Free energy of the spin-½ XXZ model on the medial martini lattice at T = 4

The infinite medial martini lattice has sites A to F in each cell (x,y). The bonds are A–B, A–C, A–E(1,−1), A–F(0,−1), B–C, B–D, B–E, C–D, C–F, D–E, D–F, E–F(−1,0) and their translates, where a bare letter means cell 0. Each site has Pauli matrices X, Y, Z, and H is the sum of XᵢXⱼ + YᵢYⱼ + (1/2) ZᵢZⱼ over bonds. Bound f = −T ln tr e^(−H/T) per site.

Bounds are rounded outwards (lower ones down, upper ones up). Gaps and their scale Δ come from the printed numbers, and Δ is rounded up.

Cover the lattice with copies of a tile of N sites. The product of their Gibbs states gives Nf ≤ −T ln tr e^(−H_tile/T) + ⟨cut bonds⟩ (Gibbs–Bogoliubov). For a lower bound, put bonds related by H's symmetries in one class, and divide each coupling in the tile by the share of its class that the tiles keep. H is then the mean of that tiling's symmetric images, and as f is concave in H, Nf is at least the scaled tile's free energy.

The tile 1 = A, 2 = B, 3 = C, 4 = D, 5 = E, 6 = F has the trace 2e^(15/8) + 4e^(1.63) + 2e^(1.61) + e^(1.48) + 2e^(1.48) + … ≈ 110.18, and the cut bonds average zero, so f ≤ −3.1347. It lacks a class of bond, and so gives no lower bound.

These are the bounds from the most compact tiles found, with times that leave out that search.
N | bonds kept | f ≥ | f ≤ | time
6 | 9 of 12 | – | −3.1347 | 0.02 s
12 | 19 of 24 | −3.3849 | −3.1564 | 3 s

Now order the sites by y, then x, then letter. Give each a shield, a few earlier sites, and let h be its bonds to earlier sites. By strong subadditivity, f is at least the mean over sites of ⟨h⟩ − T[S(site and shield) − S(shield)]. Each term alone is at least −T ln λmax(R), where R is e^(−h/T) traced over the site.
A has the earlier neighbours E(1,−1), F(0,−1), and R has eigenvalues 2.000, 2.371 (×2), 2.568. Its shield then grows by F(−1,0), E(2,−1), F(1,−1).
B has the earlier neighbour A, and R = 2.160. Its shield then grows by F(−1,0), E(2,−1), F(1,−1), E(−1,0).
C has the earlier neighbours B, A, and R has eigenvalues 2.000, 2.371 (×2), 2.568. Its shield then grows by F(−1,0), E(2,−1), F(1,−1).
D has the earlier neighbours C, B, and R has eigenvalues 2.000, 2.371 (×2), 2.568. Its shield then grows by F(−1,0), E(2,−1), F(1,−1).
E has the earlier neighbours D, B, F(−1,0), and R has eigenvalues 2.160 (×4), 2.636 (×2), 3.051 (×2). Its shield then grows by E(−1,0), F(−2,0).
F has the earlier neighbours D, C, and R has eigenvalues 2.000, 2.371 (×2), 2.568. Its shield then grows by E(2,−1), F(1,−1), E(3,−1).
So −(2/3) ln(2.568 × 2.160 × 2.568 × 2.568 × 3.051 × 2.568) gives f ≥ −3.78. The Markov entropy decomposition instead minimizes that mean over density matrices that agree wherever their images under H's symmetries overlap, with shields grown to k sites. Its gap to the best tiling's f ≤ −3.1564 is given relative to Δ = 0.497, the most that the best lower bound lets f lie below −T ln 2.
k | unknown averages | f ≥ | gap/Δ | time
1 | 21 | −3.2898 | 27% | 0.3 s
2 | 23 | −3.2862 | 26% | 0.3 s
3 | 90 | −3.2687 | 23% | 0.4 s
4 | 336 | −3.2686 | 23% | 0.8 s
5 | 1428 | −3.2686 | 23% | 6 s

These are some uncertified averages in the density matrices that attain those bounds, with a dash where none of them holds the sites.
average | k = 1 | k = 2 | k = 5
⟨XX⟩ on A, B | −0.212 | −0.212 | −0.209
⟨ZZ⟩ on A, B | −0.151 | −0.149 | −0.147
⟨XX⟩ on A, E(1,−1) | −0.217 | −0.214 | −0.198
⟨ZZ⟩ on A, E(1,−1) | −0.155 | −0.150 | −0.142
⟨XX⟩ on B, C | −0.158 | −0.159 | −0.160
⟨ZZ⟩ on B, C | −0.119 | −0.120 | −0.120
⟨XX⟩ on B, F(−1,0) | 0.233 | 0.045 | 0.035
⟨XX⟩ on A, F(−1,0) | – | −0.159 | −0.003
⟨XX⟩ on D, F(−1,0) | 0.233 | 0.373 | 0.036

For comparison, the high-temperature series −T ln 2 − (9/4)T⁻¹ + (37/48)T⁻² + (161/48)T⁻³ is no bound. It is set beside the bounds on f here.
T | k = 3 ≥ | tiles ≤ | series
16 | −11.228 | −11.198 | −11.227
8 | −5.812 | −5.754 | −5.808
4 | −3.269 | −3.156 | −3.235
2 | −2.224 | −2.015 | −1.899
1 | −1.881 | −1.574 | 1.182